Temple's bound for an excited level of H₉⁸⁺ as a piece of the square lattice

Nuclei 1–9, each of charge 1, are fixed in the xy plane at (0,0), (1,0), (1,1), (1,2), (2,0), (2,2), (3,1), (3,2) and (3,3), in units of 0.8. An electron in ℝ³, at distances r₁, …, r₉ from them, has H = −½Δ − 1/r₁ − … − 1/r₉ in atomic units. We enclose the lowest level E that transforms like x+y under C₂v, about the centroid, from a trial function's mean ⟨H⟩ and variance σ².

Bounds are rounded outwards (lower ones down, upper ones up), and gaps come from the printed numbers. Each basis's ⟨H⟩ and Eckart's numerator are rounded up, and ρ and Eckart's denominator down.

The point group C₂v makes the sites within {1,9}, {2,8}, {3,6} and {5,7} equivalent. The distances, which the sums use unrounded, are
site | to 1,9 | to 2,8 | to 3,6 | to 4 | to 5,7 | others' charge/distance, summed
1 | 3.39 | 0.8, 2.88 | 1.13, 2.26 | 1.79 | 1.6, 2.53 | 4.80
2 | 0.8, 2.88 | 2.26 | 0.8, 1.79 | 1.6 | 0.8, 1.79 | 6.28
3 | 1.13, 2.26 | 0.8, 1.79 | 1.13 | 0.8 | 1.13, 1.6 | 6.78
4 | 1.79 (×2) | 1.6 (×2) | 0.8 (×2) | – | 1.79 (×2) | 5.99
5 | 1.6, 2.53 | 0.8, 1.79 | 1.13, 1.6 | 1.79 | 1.13 | 5.78

All trial functions below have E's symmetry. If ρ is at most the next level of that symmetry, then ⟨(H−E)(H−ρ)⟩ ≥ 0, so E ≥ ⟨H⟩ − σ²/(ρ − ⟨H⟩) once ⟨H⟩ < ρ. Birman–Schwinger with N Sturmian shells on each of the 9 sites and a bounded tail certifies these floors under the first three such levels:
N | lowest | second | third | time
2 | −8.02 | −6.88 | −6.65 | 20 ms
4 | −6.30 | −4.43 | −4.07 | 20 ms
6 | −6.12 | −4.14 | −3.65 | 90 ms
8 | −6.09 | −4.10 | −3.58 | 0.6 s
11 | −6.081 | −4.089 | −3.555 | 3.4 s
So take ρ = −4.09.

As a first trial function u, add up
−2e^(−0.6rᵢ²) + 4e^(−5rᵢ²) for i = 1, and its negative for i = 9;
6e^(−0.6rᵢ²) + 10e^(−5rᵢ²) for i = 2, and its negative for i = 8;
8e^(−0.6rᵢ²) + 8e^(−5rᵢ²) for i = 3, and its negative for i = 6;
−e^(−0.6rᵢ²) + 5e^(−5rᵢ²) for i = 5, and its negative for i = 7.
With T = −½Δ and V = T − H, normalized u has ⟨T⟩ = 1.99, ⟨V⟩ = 7.90, ‖Tu‖² = 9.70, 2⟨Tu,Vu⟩ = 40.98 and ⟨V²⟩ = 68.80. So ⟨H⟩ is in [−5.92, −5.91] and σ² = ‖Hu‖² − ⟨H⟩² ≈ 9.70 − 40.98 + 68.80 − 34.97, from unrounded integrals, is at most 2.56, which gives E ≥ −5.92 − 2.56/1.82 ≥ −7.33.

Now give each site Gaussians with exponents 0.05×2.5ʲ, j = 0–32 for s, 0–16 for p, 0–7 for d and 2–5 for f, and keep their combinations of that symmetry; the interval integrals take 52 s. Temple uses the Ritz vector, and Lehmann's bound is Temple's maximized over the basis, which grows in j or in angular momentum, whichever gives the smaller σ². The split is the percentage of σ² within 0.05 of a site, from 0.05 to 0.5, and beyond 0.5 (uncertified).
basis | size | ⟨H⟩ | σ² ≤ | split | Temple | Lehmann | its gap/(−E)
s, j≤4 | 20 | −6.021 | 1.98 | 37/53/10 | −7.05 | −6.93 | 15%
s, j≤7 | 32 | −6.059 | 0.830 | 70/22/8 | −6.49 | −6.44 | 6.3%
s, j≤11 | 48 | −6.060 | 0.280 | 42/35/23 | −6.21 | −6.19 | 2.1%
sp, j≤11 | 156 | −6.0761 | 0.123 | 94/4/2 | −6.139 | −6.136 | 0.99%
sp, j≤16 | 221 | −6.07613 | 0.0192 | 65/23/12 | −6.0858 | −6.0851 | 0.15%
sp, j≤21 | 241 | −6.07613 | 0.00826 | 19/53/28 | −6.0803 | −6.0798 | 0.060%
spd, j≤21 | 345 | −6.076366 | 0.00141 | 86/8/6 | −6.07708 | −6.07706 | 0.011%
spd, j≤26 | 365 | −6.076366 | 0.000328 | 41/33/26 | −6.07654 | −6.07652 | 0.0025%
spdf, j≤26 | 437 | −6.0763706 | 0.000169 | 76/15/9 | −6.076456 | −6.076451 | 0.0013%
spdf, j≤32 | 461 | −6.0763706 | 5.24×10⁻⁵ | 21/51/28 | −6.076397 | −6.076394 | 0.00039%
In the last row Temple's bound is 5.24×10⁻⁵/1.99 ≈ 2.6×10⁻⁵ under ⟨H⟩, and beats the Sturmian floor −6.081.

Raising the top exponent from 1192 to 116415 divides σ² by 6.4 and lifts Temple's bound by 0.053, while the unrounded ⟨H⟩ moves by 3×10⁻⁶. A missing cusp costs variance in proportion to (charge × ψ)² at the site. The best ψ has |ψ| = 0.35 at {1,9}, |ψ| = 0.72 at {2,8}, |ψ| = 0.60 at {3,6}, |ψ| < 0.0001 at {4} and |ψ| = 0.37 at {5,7}, which, counting every site, predicts shares of 11%, 45%, 32%, <1% and 12% (rounded to total 100%); within 0.05 of the sites, the row sp, j≤11 has 11%, 46%, 31%, <1% and 12%.

Leaving out some of the 461 functions moves the two unrounded bounds as follows:
left out | ⟨H⟩ rises by | Lehmann falls by
j>11 | 3.6×10⁻⁶ | 0.057
exponents up to 0.125 | 2.6×10⁻⁷ | 1.2×10⁻⁶
p | 0.00030 | 0.0080
d | 9.4×10⁻⁵ | 0.0016
f | 3.8×10⁻⁶ | 6.4×10⁻⁵
those on {1,9} | 0.0027 | 0.0096
those on {2,8} | 0.011 | 0.073
those on {3,6} | 0.0090 | 0.029
those on {4} | 1.7×10⁻⁵ | 0.00046
those on {5,7} | 0.0031 | 0.0037

The second level's floor from N = 2, −6.88, is under E itself and can't serve as ρ. With ρ = −4.43 from N = 4, Temple's last gap would be 3.2×10⁻⁵ in place of 2.6×10⁻⁵. Lehmann's method with two levels under ρ = −3.56 gives E ≥ −6.076389. Its floor for the second level of this symmetry, with the second Ritz value, puts that level in [−4.083272, −4.083207], which is [1.993098, 1.993182] above E. By Eckart's inequality, at most (⟨H⟩ − E)/(ρ − E) ≤ 1.9×10⁻⁵/1.98 ≤ 9.6×10⁻⁶ of the last Ritz vector's squared norm lies outside the true state. Altogether −6.076389 ≤ E ≤ −6.0763706.